Density-matrix bounds for HNAs as the As–N bond stretches, (7e, 6o)

The model geometry is Cs, with these bond lengths in Å: As–N 1.68; N–H 1.03. Angle: H–N–As 119°. From there As–N is set to r = 1.4, 1.68, 2, 2.4, 2.9, 3.4 and 4.2 Å, the pieces moving rigidly. At each point H is the Coulomb Hamiltonian of 7 electrons in the 6 natural orbitals of a ²A′ CASSCF/def2-SVP solution, with 17 inner orbitals (13 a′, 4 a″) kept full. This finite model is defined by its integrals in double precision, and its lower bounds say nothing about the continuum.

Orbitals at 1.68 Å (Cs labels; main atomic weights):
1 (a′): σ(As–N); N 2p 43%, N 2s 31%
2 (a′): σ(As–N); N 2p 65%, As 4p 32%
3 (a″): π(As–N); N 2p 59%, As 4p 40%
4 (a′): in-plane π*(As–N); As 4p 82%, N 2p 13%
5 (a″): π*(As–N); As 4p 58%, N 2p 40%
6 (a′): σ*(As–N); As 4p 49%, N 2p 23%

E(r) is H's lowest doublet eigenvalue, in millihartree (mEh) from −2288.837 hartree. The correlation energy will mean its depth below Φ, the high-spin determinant of these orbitals with most weight in that state. How do the lower bounds hold up along this path, and what do they prove about its shape?

Energy bounds are rounded outwards (lower ones down, upper ones up). The gaps and percentages that follow come from the printed numbers, and are rounded up where marked ≤.

⟨H⟩ is linear in the one- and two-electron density matrices (the moments), so its minimum under conditions that every state obeys is a lower bound, here certified in interval arithmetic. The minimizing moments are called the optimum. With annihilators a, occupations n = a†a and their total N, ⟨B†B⟩ ≥ 0 for any linear combination B of monomials aa (D), a†a† (Q) or a†a (G). For aaa (T1) or a†aa (T2), the three-electron terms cancel in ⟨B†B + BB†⟩ ≥ 0. With S_z = S = 1/2, the sum rules are ⟨X(N↑ − 4)⟩ = ⟨X(N↓ − 3)⟩ = ⟨XS₊⟩ = 0 for X = 1 or a†a.

Full CI gives the trial state Ψ (²A′), which is numerically exact, so the gaps below are the lower bounds' own slack.
r | natural occupations | weight of Φ | correlation energy | E ≤
1.4 Å | 1.99 1.98 1.95 1.01 0.05 0.02 | 0.96 | 60.6 | 33.883
1.68 Å | 1.98 1.97 1.89 1.02 0.11 0.03 | 0.92 | 85.3 | −84.839
2 Å | 1.99 1.93 1.74 1.02 0.26 0.07 | 0.82 | 121 | −55.963
2.4 Å | 2.00 1.77 1.40 1.00 0.60 0.23 | 0.55 | 189 | −6.898
2.9 Å | 2.00 1.39 1.12 1.00 0.88 0.61 | 0.27 | 295 | 10.897
3.4 Å | 2.00 1.18 1.04 1.00 0.96 0.82 | 0.18 | 374 | 12.671
4.2 Å | 2.00 1.06 1.01 1.00 0.99 0.94 | 0.14 | 445 | 13.151
At 2.4 Å, 2.9 Å, 3.4 Å and 4.2 Å, Φ is a poor reference. It may lie well above the Hartree–Fock determinant, which would make the relative gaps there look smaller.

Lower bounds, with each gap as a share of the correlation energy:
r | DQ | DQG | DQG+T1 | DQG+T1+T2
1.4 Å | −169 (335%) | 31.77 (3.5%) | 32.713 (1.9%) | 33.781 (0.17%)
1.68 Å | −404 (374%) | −88.97 (4.8%) | −87.37 (3.0%) | −85.165 (0.38%)
2 Å | −545 (404%) | −63.60 (6.3%) | −60.38 (3.7%) | −56.887 (0.76%)
2.4 Å | −487 (254%) | −14.81 (4.2%) | −10.39 (1.8%) | −7.603 (0.37%)
2.9 Å | −566 (196%) | 7.48 (1.2%) | 10.200 (0.24%) | 10.772 (0.042%)
3.4 Å | −608 (166%) | 11.763 (0.24%) | 12.586 (0.023%) | 12.662 (0.0024%)
4.2 Å | −663 (152%) | 13.062 (0.020%) | 13.145 (0.0013%) | 13.150 (≤ 0.00023%)
mean seconds | 0.1 | 0.3 | 0.5 | 2.7

Next is the DQG optimum, uncertified. An eigenvalue is the least value of a condition's mean square over B with coefficients of norm 1 (– if above −10⁻⁵).
r | DQG gap | largest difference from Ψ's occupations | T1 eigenvalue | T2 eigenvalue | gap closed by T1
1.4 Å | 2.113 | 0.0049 | −0.0017 | −0.0026 | 45%
1.68 Å | 4.131 | 0.014 | −0.0033 | −0.0056 | 39%
2 Å | 7.637 | 0.021 | −0.0094 | −0.019 | 42%
2.4 Å | 7.912 | 0.063 | −0.023 | −0.033 | 56%
2.9 Å | 3.417 | 0.045 | −0.042 | −0.066 | 80%
3.4 Å | 0.908 | 0.032 | −0.038 | −0.057 | 91%
4.2 Å | 0.089 | 0.011 | −0.050 | −0.086 | 93%

At 1.68 Å, Ψ has the leading weights |222100⟩ 0.922, |220120⟩ 0.037, |211111⟩ 0.012 (digits are occupations of that point's natural orbitals, in order). The DQG optimum violates T1, for example on orbitals 1 [σ(As–N)], 3 [π(As–N)] and 5 [π*(As–N)]. Take B₁ = a₃↓a₁↓a₁↑ and B₂ = a₅↓a₅↑a₃↓ (braces are anticommutators).
rounded mean of | Ψ | DQG
{B₁†, B₁} = n₁↑n₁↓n₃↓ + (1−n₁↑)(1−n₁↓)(1−n₃↓) = 1 − n₁↑ − n₁↓ − n₃↓ + n₁↑n₁↓ + n₁↑n₃↓ + n₁↓n₃↓ | 0.9383 | 0.9328
{B₂†, B₂} = n₃↓n₅↑n₅↓ + (1−n₃↓)(1−n₅↑)(1−n₅↓) | 0.0014 | 0.0000
{B₁†, B₂} = [n₃↓ + (1−n₃↓)]a†₁↑a†₁↓a₅↓a₅↑ = a†₁↑a†₁↓a₅↓a₅↑ | −0.0257 | −0.0320
In the last column B₂ has a mean square of about zero, which by Cauchy–Schwarz leaves no room for such a cross term. For B = B₁ + 18B₂, ⟨B†B + BB†⟩ = 0.9328 + 324×0.0000 − 36×0.0320 = −0.2192, against 0.4667 in Ψ. Alone, this 2×2 block gains next to nothing.

That optimum also violates T2, for example on orbitals 2 [σ(As–N)], 3 [π(As–N)], 5 [π*(As–N)] and 6 [σ*(As–N)]. Take B₁ = a†₂↓a₆↑a₃↑ and B₂ = a†₆↓a₆↑a₅↑.
rounded mean of | Ψ | DQG
{B₁†, B₁} = (1−n₂↓)n₃↑n₆↑ + n₂↓(1−n₃↑)(1−n₆↑) = n₂↓ − n₂↓n₃↑ − n₂↓n₆↑ + n₃↑n₆↑ | 0.0488 | 0.0554
{B₂†, B₂} = n₅↑n₆↑(1−n₆↓) + (1−n₅↑)(1−n₆↑)n₆↓ | 0.0049 | 0.0031
{B₁†, B₂} = [n₆↑ + (1−n₆↑)]a†₃↑a†₆↓a₅↑a₂↓ = a†₃↑a†₆↓a₅↑a₂↓ | −0.0131 | −0.0158
In the last column the cross term's size exceeds the Cauchy–Schwarz limit √(0.0554×0.0031) = 0.0131. For B = B₁ + 3B₂, ⟨B†B + BB†⟩ = 0.0554 + 9×0.0031 − 6×0.0158 = −0.0115, against 0.0143 in Ψ. Alone, this 2×2 block gains next to nothing.

At 2.4 Å, where the DQG gap is largest in mEh, Ψ has the leading weights |222100⟩ 0.549, |220120⟩ 0.174, |221110⟩ 0.123. The DQG optimum violates T1, for example on orbitals 2 [σ(As–N)], 4 [As 4p] and 6 [σ*(As–N)]. Take B₁ = a₄↓a₂↓a₂↑ and B₂ = a₆↓a₄↑a₂↓.
rounded mean of | Ψ | DQG
{B₁†, B₁} = n₂↑n₂↓n₄↓ + (1−n₂↑)(1−n₂↓)(1−n₄↓) = 1 − n₂↑ − n₂↓ − n₄↓ + n₂↑n₂↓ + n₂↑n₄↓ + n₂↓n₄↓ | 0.151 | 0.146
{B₂†, B₂} = n₂↓n₄↑n₆↓ + (1−n₂↓)(1−n₄↑)(1−n₆↓) | 0.033 | 0.015
{B₁†, B₂} = −[n₂↓ + (1−n₂↓)]a†₂↑a†₄↓a₆↓a₄↑ = −a†₂↑a†₄↓a₆↓a₄↑ | −0.067 | −0.059
In the last column the cross term's size exceeds the Cauchy–Schwarz limit √(0.146×0.015) = 0.047. For B = B₁ + 2B₂, ⟨B†B + BB†⟩ = 0.146 + 4×0.015 − 4×0.059 = −0.030, against 0.015 in Ψ. Alone, this 2×2 block gives E ≥ −14.71, closing 1.3% of the gap.

That optimum also violates T2, for example on orbitals 2 [σ(As–N)], 4 [As 4p] and 6 [σ*(As–N)]. Take B₁ = a†₄↓a₆↓a₆↑ and B₂ = a†₄↑a₆↑a₂↑.
rounded mean of | Ψ | DQG
{B₁†, B₁} = (1−n₄↓)n₆↑n₆↓ + n₄↓(1−n₆↑)(1−n₆↓) = n₄↓ − n₄↓n₆↑ − n₄↓n₆↓ + n₆↑n₆↓ | 0.152 | 0.147
{B₂†, B₂} = n₂↑(1−n₄↑)n₆↑ + (1−n₂↑)n₄↑(1−n₆↑) | 0.032 | 0.015
{B₁†, B₂} = −[n₆↑ + (1−n₆↑)]a†₄↑a†₆↓a₄↓a₂↑ = −a†₄↑a†₆↓a₄↓a₂↑ | −0.067 | −0.059
In the last column the cross term's size exceeds the Cauchy–Schwarz limit √(0.147×0.015) = 0.047. For B = B₁ + 2B₂, ⟨B†B + BB†⟩ = 0.147 + 4×0.015 − 4×0.059 = −0.029, against 0.012 in Ψ. Alone, this 2×2 block gives E ≥ −14.73, closing 1.0% of the gap.

At 4.2 Å, Ψ has the leading weights |211111⟩ 0.165, |222100⟩ 0.138, |220120⟩ 0.134. The DQG optimum violates T1, for example on orbitals 2 [σ(As–N)], 3 [π(As–N)], 5 [π*(As–N)] and 6 [σ*(As–N)]. Take B₁ = a₆↓a₆↑a₅↓ and B₂ = a₆↑a₃↓a₂↓.
rounded mean of | Ψ | DQG
{B₁†, B₁} = n₅↓n₆↑n₆↓ + (1−n₅↓)(1−n₆↑)(1−n₆↓) = 1 − n₅↓ − n₆↑ − n₆↓ + n₅↓n₆↑ + n₅↓n₆↓ + n₆↑n₆↓ | 0.340 | 0.422
{B₂†, B₂} = n₂↓n₃↓n₆↑ + (1−n₂↓)(1−n₃↓)(1−n₆↑) | 0.055 | 0.021
{B₁†, B₂} = −[n₆↑ + (1−n₆↑)]a†₅↓a†₆↓a₃↓a₂↓ = −a†₅↓a†₆↓a₃↓a₂↓ | −0.111 | −0.125
In the last column the cross term's size exceeds the Cauchy–Schwarz limit √(0.422×0.021) = 0.094. For B = B₁ + 3B₂, ⟨B†B + BB†⟩ = 0.422 + 9×0.021 − 6×0.125 = −0.139, against 0.169 in Ψ. Alone, this 2×2 block gains next to nothing.

One point's lower bound and another's upper bound enclose E(4.2 Å) − E(1.68 Å), which the trial energies put at 97.99.
conditions | at least | at most | width over that
DQG | 13.062 − (−84.839) = 97.901 | 13.151 − (−88.97) = 102.121 | 4.3%
DQG+T1 | 13.145 − (−84.839) = 97.984 | 13.151 − (−87.37) = 100.521 | 2.6%
DQG+T1+T2 | 13.150 − (−84.839) = 97.989 | 13.151 − (−85.165) = 98.316 | 0.33%
DQG proves that 1.68 Å is the lowest of these points in this orbital space, whereas DQ cannot rule out 1.4 Å, 2 Å, 2.4 Å, 2.9 Å, 3.4 Å or 4.2 Å.